A ±J spin glass on the Cairo pentagonal lattice, repeating every 24 sites

The infinite Cairo pentagonal lattice has sites (0,0), (4,4) of type A and (1,−3), (−3,−1), (3,1), (−1,3) of type B, repeated with periods (8,0) and (0,8), with metric R² = x² + y². Spins σ = ±1 have H = −Σ J σσ′, with bonds on the pairs at R² = 8 and those at 10. The couplings have periods (16,0) and (0,16). A cell's sites are a (1,−3), b (9,−3), c (−3,−1), d (5,−1), e (0,0), f (8,0), g (3,1), h (11,1), i (−1,3), j (7,3), k (4,4), l (12,4), m (1,5), n (9,5), o (−3,7), p (5,7), q (0,8), r (8,8), s (3,9), t (11,9), u (−1,11), v (7,11), w (4,12), x (12,12). Two letters name a bond, which may cross into the next cell. Unless listed, J = 1.

Sample 1: J = −1 on au, aw, bx, lo, nr, pr, sw.
Sample 2: J = −1 on au, bv, ce, cx, fh, gk, im, ot, pr, ps, qs, qu, rt, sw, ux.
Sample 3: J = −1 on ce, cx, df, jk, jn, kp, sw.
Sample 4: J = −1 on ae, cx, eg, fj, hl, il, jk, nr, ot, qs, qu, vw.

Bound each sample's ground-state energy per cell, E₀, over all configurations of the infinite lattice.

Per cell, E = −S + 2W, where S is the sum of the strengths |J|, and W is that sum over the broken (positive) terms. A loop with a negative product of J is frustrated: it must break a bond. If such loops are weighted so that those through each term add to at most its strength, their total weight is at most W. Those tried here repeat no letter, and loops must close in the infinite lattice.

Sample 1 has S = 40. Its shortest candidates have 5 terms (aecxu, aegdw, auqsw, bfhcx, bvrtx, iloqm), and the best weights give W ≥ 7/2. Breaking bx, il in every cell and ae, au, aw in 1/2 of the cells would pay for these, but gives ceimqolh no break. Allowing up to 8, 9 terms (26, 36 candidates) gives 15/4, 4.
The certificate puts weight 1 on bvrtx, iloqm; 1/2 on auqsw, aegdw, aecxu, cegdwsqux. So E₀ ≥ −40 + 2·4 = −32.
Setting σ = +1 only on r, v, w, and reversing all spins with each step of (0,16), breaks aw, cx, lo, rt, so W = 4 and E₀ = −32. The shortest loops proved 88% of W. A ground state can break terms with spare strength only at zero density, and here these are bf, ch, df, ei, fh, fj, gk, hl, jk, jn, km, kp, ln, nr, ot, pr, ps, vw.

Sample 2 has S = 40. Its shortest candidates have 5 terms (bfdwv, ceilh, dfjkg, fhlnj, iloqm, jkprn, oquxt, prvws), and the best weights give W ≥ 4.
The certificate puts weight 1 on bfdwv, ceilh, jkprn, oquxt. So E₀ ≥ −40 + 2·4 = −32.
Setting σ = −1 only on c, h, k, m, p, q, t, w, x, and reversing all spins with each step of (0,16), breaks hl, jk, oq, vw, so W = 4 and E₀ = −32. Strength is spare on ae, au, aw, bx, cx, dg, eg, fh, fj, gk, im, km, ln, lo, mq, ps, qs, rt, rv, sw.

Sample 3 has S = 40. Its shortest candidates have 5 terms (auqsw, bfdwv, bfhcx, ceilh, fhlnj, jkprn, kmqsp, prvws), and the best weights give W ≥ 4.
The certificate puts weight 1 on auqsw, bfdwv, ceilh, jkprn. So E₀ ≥ −40 + 2·4 = −32.
Setting σ = +1 only on c, f, h, j breaks bf, hl, kp, sw, so W = 4 and E₀ = −32. Strength is spare on ae, bx, cx, dg, eg, fh, fj, gk, im, km, ln, lo, mq, oq, ot, ps, rt, rv, tx, ux.

Sample 4 has S = 40. Its shortest candidates have 5 terms (bfdwv, bfhcx, egkmi, iloqm, kmqsp, prvws), and the best weights give W ≥ 3.
The certificate puts weight 1 on bfhcx, iloqm, prvws. So E₀ ≥ −40 + 2·3 = −34.
Setting σ = −1 only on b, c, e, i, j, l, n, s, u, w, and reversing all spins with each step of (16,0) or (0,16), breaks bf, im, ps, so W = 3 and E₀ = −34.

All this took 0.4 s, with the cell's loops already listed.